Hyperradial lower bounds for the N–N–N trimer, with and without a three-body force

Three point particles, N–N–N (N is a nucleon with a spin-averaged force), are at rest in the continuum with no orbital angular momentum, symmetric in their positions. They have ħ²/2m = 20.735, and the model potential
v(r) = 400 exp(−3.5r)/r − 89.8 exp(−0.7r)/r.
A three-body term W exp(−(ρ/2)²) depends on the hyperradius, ρ² = Σ|rᵢ − R|², where R is the centre of mass. Energies are in MeV and lengths in fm. Bound the ground-state energy E for W = −20, 0 and 6.

Bounds are rounded outwards (lower ones down, upper ones up), with Hall–Post levels rounded down and the K = 0 averages up. Gaps come from the printed numbers.

Pairs. With its coefficients rounded (the levels use them unrounded), an exact identity for the kinetic energy reads 27.65 (p₁₂² + p₁₃² + p₂₃²), with p₁₂ = (p₁ − p₂)/2 and likewise (Hall–Post). The pairs' lowest levels then give E ≥ 3 × (−1.644) = −4.932 for W ≥ 0, and a negative W can be added at its full depth.

The hyperradial bound. At fixed ρ, let U(ρ) be the lowest level of 20.735(ℒ² + 15/4)/ρ² + Σv, where the hyperangular Laplacian ℒ² is K(K + 4) on harmonics of degree K. Replacing that operator by U can only lower H, so E is above the lowest level of −20.735 d²/dρ² + U plus the three-body term. Truncating the harmonics would overestimate U. Instead, the harmonics left out lend their excess kinetic energy to the pairs, a share γ to each. With P the projector on those kept, v becomes the Schur complement [P(v + γ)⁻¹P]⁻¹ − γ, which underestimates U. Any fixed K fails far out. There one cuts a cap around each pair's collisions, with Neumann edges, and solves that pair alone, which holds for all larger ρ too. Below, the average over shapes is an uncertified overestimate of U, and the rest are lower bounds; a dash leaves it to the caps.
ρ | K = 0 average | K ≤ 6 | K ≤ 16 | K ≤ 36 | K ≤ 96 | caps
0.9 | 77.14 | 53.91 | 58.72 | 59.19 | 59.26 | −102.9
1.2 | 6.77 | −7.44 | −3.61 | −3.23 | −3.18 | −102.9
1.7 | −15.11 | −22.09 | −19.36 | −19.01 | −18.97 | −96.64
2.2 | −14.19 | −18.24 | −16.33 | −15.96 | −15.92 | −61.72
2.9 | −9.37 | −11.93 | −10.75 | −10.34 | −10.29 | −38.55
4 | −4.41 | – | −5.75 | −5.31 | −5.24 | −19.58
5 | −2.24 | – | −3.64 | −3.24 | −3.13 | −11.56
9 | −0.10 | – | – | −1.12 | −0.91 | −2.56
14 | 0.11 | – | – | −0.77 | −0.49 | −0.95
26 | 0.07 | – | – | – | −0.42 | −0.34
70 | 0.02 | – | – | – | – | −0.17
The well's bottom is at least −19.07, near ρ = 1.7. Concavity in v carries the bounds between grid points, and the radial problem uses a fine step function below them, or below the 15/4 term plus Σ min v where that is higher.

Lower bounds on E, each with its gap to the best upper bound (under Results), relative to that bound's size. Except for Hall–Post, a time covers only that row's new bounds on U, without the radial problem:
method | W = −20 | W = 0 | W = 6 | time
Hall–Post | −24.932 (233%) | −4.932 (24%) | −4.932 (53%) | 0.03 s
caps and min v | −56.4 (652%) | −49.4 (1144%) | −47.5 (1371%) | 10 s
K ≤ 6 | −14.36 (92%) | −12.59 (217%) | −12.23 (279%) | 2.3 s
K ≤ 16 | −8.067 (7.6%) | −4.583 (15%) | −3.875 (20%) | 3.6 s
K ≤ 36 | −7.669 (2.3%) | −4.145 (4.4%) | −3.405 (5.5%) | 5.4 s
K ≤ 96 | −7.611 (1.5%) | −4.070 (2.5%) | −3.323 (2.9%) | 16 s
At W = 0 the hyperradial bound passes Hall–Post at K ≤ 16.

Temple's bound is not used, as ⟨H²⟩ was not available in closed form. Upper bounds ⟨H⟩ come from sums of correlated Gaussians, each timed from an already tuned start:
W | Gaussians | ⟨H⟩ | time
−20 | 16 | −7.496 | 0.8 s
−20 | 48 | −7.496 | 11 s
0 | 16 | −3.971 | 1.1 s
0 | 48 | −3.971 | 12 s
6 | 16 | −3.229 | 1.2 s
6 | 48 | −3.229 | 12 s

Results. The deepest pair is in [−0.1476, −0.1475]. For W = −20, −7.611 ≤ E ≤ −7.496 (the trial state's rms ρ is 3.14); a function of ρ alone reaches −5.67. For W = 0, −4.070 ≤ E ≤ −3.971 (the trial state's rms ρ is 3.99); a function of ρ alone reaches −2.66. For W = 6, −3.323 ≤ E ≤ −3.229 (the trial state's rms ρ is 4.35); a function of ρ alone reaches −2.04.